Freezing one spin at a time: a lower bound for a C₁₂H₁₂ hydrocarbon with one pentagon in the Hubbard model

The molecule is C₁₂H₁₂, with the SMILES C=CC(C=C)=CC=C1C=CC=C1. Its 12 carbons, numbered in that order, have one π orbital each, and the 12 bonds are 1–2–3–4–5, 6–7–…–12, 3–6 and 8–12. The Hamiltonian is H = −Σ tᵢⱼhᵢⱼ + U Σ nᵢ↑nᵢ↓, where hᵢⱼ = Σσ (c†ᵢσ cⱼσ + h.c.) hops along a bond. The hopping tᵢⱼ is 0.9 on 2–3, 3–4, 6–7, 8–9, 8–12 and 10–11, and 1.1 on the other bonds, with U = 1.

We bound E₀, the lowest energy of this finite lattice model with 12 π electrons, from below using only 12×12 matrices.

Bounds are rounded outwards (lower ones down, upper ones up), unless marked “about”. Gaps and percentages come from the printed numbers.

The Hückel levels are −2.168, −1.924, −1.220, −1.100, −0.738, −0.579, 0.213, 0.928, 1.100, 1.638, 1.780 and 2.071, so 12 free electrons close a shell below a gap of 0.792. Minimizing the one-body part and the interaction separately gives about −15.46. From above, the best determinant found gives −12.4446 and a Lanczos vector of spin 0 over 853,776 determinants gives E₀ ≤ −12.6795, a correlation energy of 0.2349.

Every multiplet has a state with six electrons of each spin. Write H = H↑ + H↓, where H↑ has the up spins' one-body terms and half of the interaction. The down electrons don't move in H↑ (a Falicov–Kimball model), so its minimum is found by freezing them on six atoms, raising those by 0.5, and filling the lowest six levels. H↓ has the same minimum. There are 924 patterns, in 340 symmetry classes, and all were bounded in interval arithmetic in 0.03 s. These are the lowest eight and the highest two. A bond is cut if just one of its ends holds a frozen electron.

frozen on | equivalent patterns | bonds cut | moving electrons there | energy ≥
{1, 3, 5, 7, 9, 11} | 2 | 11 | 2.28 | −6.4445
{1, 3, 5, 7, 9, 12} | 1 | 11 | 2.29 | −6.4419
{1, 3, 5, 7, 10, 11} | 1 | 9 | 2.36 | −6.4249
{1, 2, 3, 5, 7, 9} | 4 | 7 | 2.41 | −6.4224
{1, 3, 4, 7, 9, 11} | 4 | 10 | 2.35 | −6.4179
{1, 3, 4, 7, 9, 12} | 2 | 10 | 2.36 | −6.4141
{1, 3, 5, 7, 8, 9} | 2 | 8 | 2.41 | −6.4131
{1, 2, 3, 5, 7, 10} | 4 | 7 | 2.44 | −6.4129
{7, 8, 9, 10, 11, 12} | 1 | 1 | 3.00 | −6.2083
{1, 2, 9, 10, 11, 12} | 2 | 3 | 3.00 | −6.1982

With {1, 3, 5, 7, 9, 11} frozen, the filled levels are −1.971, −1.699, −0.985, −0.878, −0.559 and −0.352, and the next is 0.632. No pattern cuts more than its 11 bonds. Before rounding, the filled levels add up to the table's first energy, so E₀ ≥ 2×(−6.4445) = −12.8890. That closes 92% of the distance from −15.46 to the upper bound and leaves 89% of the correlation energy.

Nothing yet makes the frozen and the moving electrons share one density, as the two spins do at Sᶻ = 0 in any multiplet. Adding Σ wᵢ(nᵢ↑ − nᵢ↓) to H↑ and subtracting it from H↓ leaves H unchanged, and keeps the halves mirror images. A moving electron now pays wᵢ and a frozen one −wᵢ. The table gives mean densities per spin and atom for the pattern above, each rounded on its own, and tuned values of w, with w₁ = 0.

equivalent atoms | frozen | moving | trial state | w
1, 5 | 1 | 0.35 | 0.48 | 0
2, 4 | 0 | 0.60 | 0.50 | 0.01
3 | 1 | 0.36 | 0.47 | −0.02
6 | 0 | 0.63 | 0.50 | 0
7 | 1 | 0.34 | 0.44 | −0.03
8 | 0 | 0.62 | 0.52 | 0.01
9, 12 | 1/2 | 0.53 | 0.53 | 0.06
10, 11 | 1/2 | 0.55 | 0.53 | 0.06

lowest patterns now | bonds cut | filled levels' sum ≥ | Σw over the pattern | energy ≥
{2, 4, 6, 9, 10, 11} | 8 | −6.1858 | 0.2 | −6.3858
{2, 4, 6, 8, 10, 11} | 11 | −6.2354 | 0.15 | −6.3854
{2, 4, 6, 8, 9, 11} | 11 | −6.2352 | 0.15 | −6.3852
{1, 3, 5, 7, 9, 11} | 11 | −6.3144 | 0.07 | −6.3844
{1, 3, 5, 9, 10, 11} | 7 | −6.2228 | 0.16 | −6.3828
{2, 4, 8, 9, 10, 11} | 7 | −6.1719 | 0.21 | −6.3819

So E₀ ≥ 2×(−6.3858) = −12.7716, and the gap shrinks by 56%, to 39% of the correlation energy. For other U and electron numbers N the same steps give:

U | N | a lowest pattern at w = 0 | bonds cut | E₀ ≥ | with tuned w | E₀ ≤ (determinant)
−4 | 12 | {2, 4, 6, 8, 9, 11} | 11 | −31.986 | −31.903 | −29.444
0.5 | 12 | {1, 3, 5, 7, 9, 11} | 11 | −14.101 | −14.045 | −13.951
2 | 12 | {1, 3, 5, 7, 9, 11} | 11 | −10.854 | −10.707 | −9.434
4 | 12 | {1, 3, 5, 7, 9, 11} | 11 | −7.986 | −7.909 | −5.406
8 | 12 | {1, 3, 5, 7, 9, 11} | 11 | −4.974 | −4.966 | −2.796
16 | 12 | {1, 3, 5, 7, 9, 11} | 11 | −2.722 | −2.721 | −1.409
1 | 10 | {1, 3, 5, 6, 8} | 8 | −12.759 | −12.585 | −12.173
1 | 14 | {1, 2, 4, 6, 8, 10, 11} | 10 | −11.292 | −11.188 | −10.936